A Schur complement for the quantum dimer model on a graph of eight sites and 13 bonds

The bonds ⟨ij⟩ are 1–2, 1–3, 2–4, 2–5, 2–6, 3–4, 3–6, 3–7, 4–7, 5–6, 5–7, 6–8, 7–8. The states are the coverings of all sites by disjoint bonds. Each way of re-pairing two dimers has amplitude −t, and adds v to the energy of the covering that allows it. Enclose the lowest eigenvalue E₀ for
  (a) t = 2; v = 3
  (b) t = 3; v = 5
  (c) t = 2; v = −3
  (d) t = 1; v = 3

Bounds, including intermediate ones, are rounded outwards (lower ones down, upper ones up). Percentages come from the rounded numbers as printed.

(a) No off-diagonal element is positive, so by Perron–Frobenius some ground state is nonnegative and has every symmetry. Up to the site permutation (1 8)(2 7)(3 6)(4 5), the amplitudes (with their weights) are ψ₁ on [1–2 3–4 5–6 7–8] (1), ψ₂ on [1–2 3–4 5–7 6–8] (2), ψ₃ on [1–3 2–4 5–7 6–8] (1), ψ₄ on [1–3 2–5 4–7 6–8] (1). The weight w counts the configurations that share an amplitude. H is symmetric for the squared norm Σ wψ², and ⟨H⟩ = Σ wψ(Hψ)/Σ wψ². On the amplitudes, H acts as
  (Hψ)₁ = 6ψ₁ − 4ψ₂
  (Hψ)₂ = −2ψ₁ + 6ψ₂ − 2ψ₃
  (Hψ)₃ = −4ψ₂ + 9ψ₃ − 2ψ₄
  (Hψ)₄ = −2ψ₃ + 3ψ₄

Single out ψ₄, which has the lowest diagonal entry. Call its index a, and write Hₐₖ for the coefficient of ψₖ in (Hψ)ₐ. The block Q of the other amplitudes has no positive off-diagonal element. So for any positive vector u, it exceeds the diagonal matrix of the ratios dₖ = (Qu)ₖ/uₖ by a sum of squares. Eliminating those amplitudes then proves H ≥ E, if E is below every dₖ and Σₖ HₐₖHₖₐ/(dₖ − E) ≤ Hₐₐ − E. With u = (1, …, 1) the ratios are 2, 2, 5, and E = 1.76 passes:
  4/(5 − 1.76) ≤ 1.2346 ≤ 3 − 1.76 = 1.24.

For an upper bound, ψ = (7, 7, 8, 14) has Hψ = (14, 12, 16, 26) and ⟨H⟩ = (98 + 168 + 128 + 364)/(49 + 98 + 64 + 196) = 758/407 ≤ 1.8625. Second-order perturbation theory, Hₐₐ − Σₖ HₐₖHₖₐ/(Hₖₖ − Hₐₐ), gives 3 − 2/3 ≈ 2.333, provably too high.

Hence 1.76 ≤ E₀ ≤ 1.8625, a gap of 9.0% of the trial energy's depth below the best unsymmetrized configuration (at 3). Numerically (uncertified) E₀ ≈ 1.8611, so the lower bound has 99% of the slack.

(b) Now
  (Hψ)₁ = 10ψ₁ − 6ψ₂
  (Hψ)₂ = −3ψ₁ + 10ψ₂ − 3ψ₃
  (Hψ)₃ = −6ψ₂ + 15ψ₃ − 3ψ₄
  (Hψ)₄ = −3ψ₃ + 5ψ₄

Single out ψ₄. With u = (1, …, 1) the ratios are 4, 4, 9, and E = 3.39 passes:
  9/(9 − 3.39) ≤ 1.6043 ≤ 5 − 3.39 = 1.61.

With u = (15, 16, 19) the ratios are 18/5, 29/8, 189/19, and E = 3.58 passes:
  9/(189/19 − 3.58) ≤ 1.4135 ≤ 5 − 3.58 = 1.42.

For an upper bound, ψ = (8, 9, 11, 23) has Hψ = (26, 33, 42, 82) and ⟨H⟩ = (208 + 594 + 462 + 1886)/(64 + 162 + 121 + 529) = 525/146 ≤ 3.5959. Second-order perturbation theory gives 5 − 9/10 = 4.1, provably too high.

Hence 3.58 ≤ E₀ ≤ 3.5959, a gap of 1.1% of the trial energy's depth below the best unsymmetrized configuration (at 5). Numerically E₀ ≈ 3.5939, so the lower bound has 87% of the slack.

(c) Now
  (Hψ)₁ = −6ψ₁ − 4ψ₂
  (Hψ)₂ = −2ψ₁ − 6ψ₂ − 2ψ₃
  (Hψ)₃ = −4ψ₂ − 9ψ₃ − 2ψ₄
  (Hψ)₄ = −2ψ₃ − 3ψ₄

Single out ψ₃. With u = (1, …, 1) the ratios are −10, −8, −3, and E = −11.66 passes:
  8/(−8 + 11.66) + 4/(−3 + 11.66) ≤ 2.6477 ≤ −9 + 11.66 = 2.66.

With u = (3, 4, 2) the ratios are −34/3, −15/2, −3, and E = −11.49 passes:
  8/(−15/2 + 11.49) + 4/(−3 + 11.49) ≤ 2.4762 ≤ −9 + 11.49 = 2.49.

For an upper bound, ψ = (3, 4, 8, 2) has Hψ = (−34, −46, −92, −22) and ⟨H⟩ = (−102 − 368 − 736 − 44)/(9 + 32 + 64 + 4) = −1250/109 ≤ −11.4678. Second-order perturbation theory gives −9 − 8/3 − 2/3 ≈ −12.333, provably too low.

Hence −11.49 ≤ E₀ ≤ −11.4678, a gap of 0.90% of the trial energy's depth below the best unsymmetrized configuration (at −9). Numerically E₀ ≈ −11.4691, so the lower bound has 94% of the slack.

(d) Now
  (Hψ)₁ = 6ψ₁ − 2ψ₂
  (Hψ)₂ = −ψ₁ + 6ψ₂ − ψ₃
  (Hψ)₃ = −2ψ₂ + 9ψ₃ − ψ₄
  (Hψ)₄ = −ψ₃ + 3ψ₄

Single out ψ₄. With u = (1, …, 1) the ratios are 4, 4, 7, and E = 2.76 passes:
  1/(7 − 2.76) ≤ 0.2359 ≤ 3 − 2.76 = 0.24.

With u = (1, 1, 2) the ratios are 4, 3, 8, and E = 2.8 passes:
  1/(8 − 2.8) ≤ 0.1924 ≤ 3 − 2.8 = 0.2.

For an upper bound, ψ = (1, 2, 5, 27) has Hψ = (2, 6, 14, 76) and ⟨H⟩ = (2 + 24 + 70 + 2052)/(1 + 8 + 25 + 729) = 2148/763 ≤ 2.8153. Second-order perturbation theory gives 3 − 1/6 ≈ 2.833, provably too high.

Hence 2.8 ≤ E₀ ≤ 2.8153, a gap of 8.3% of the trial energy's depth below the best unsymmetrized configuration (at 3). Numerically E₀ ≈ 2.8149, so the lower bound has 97% of the slack.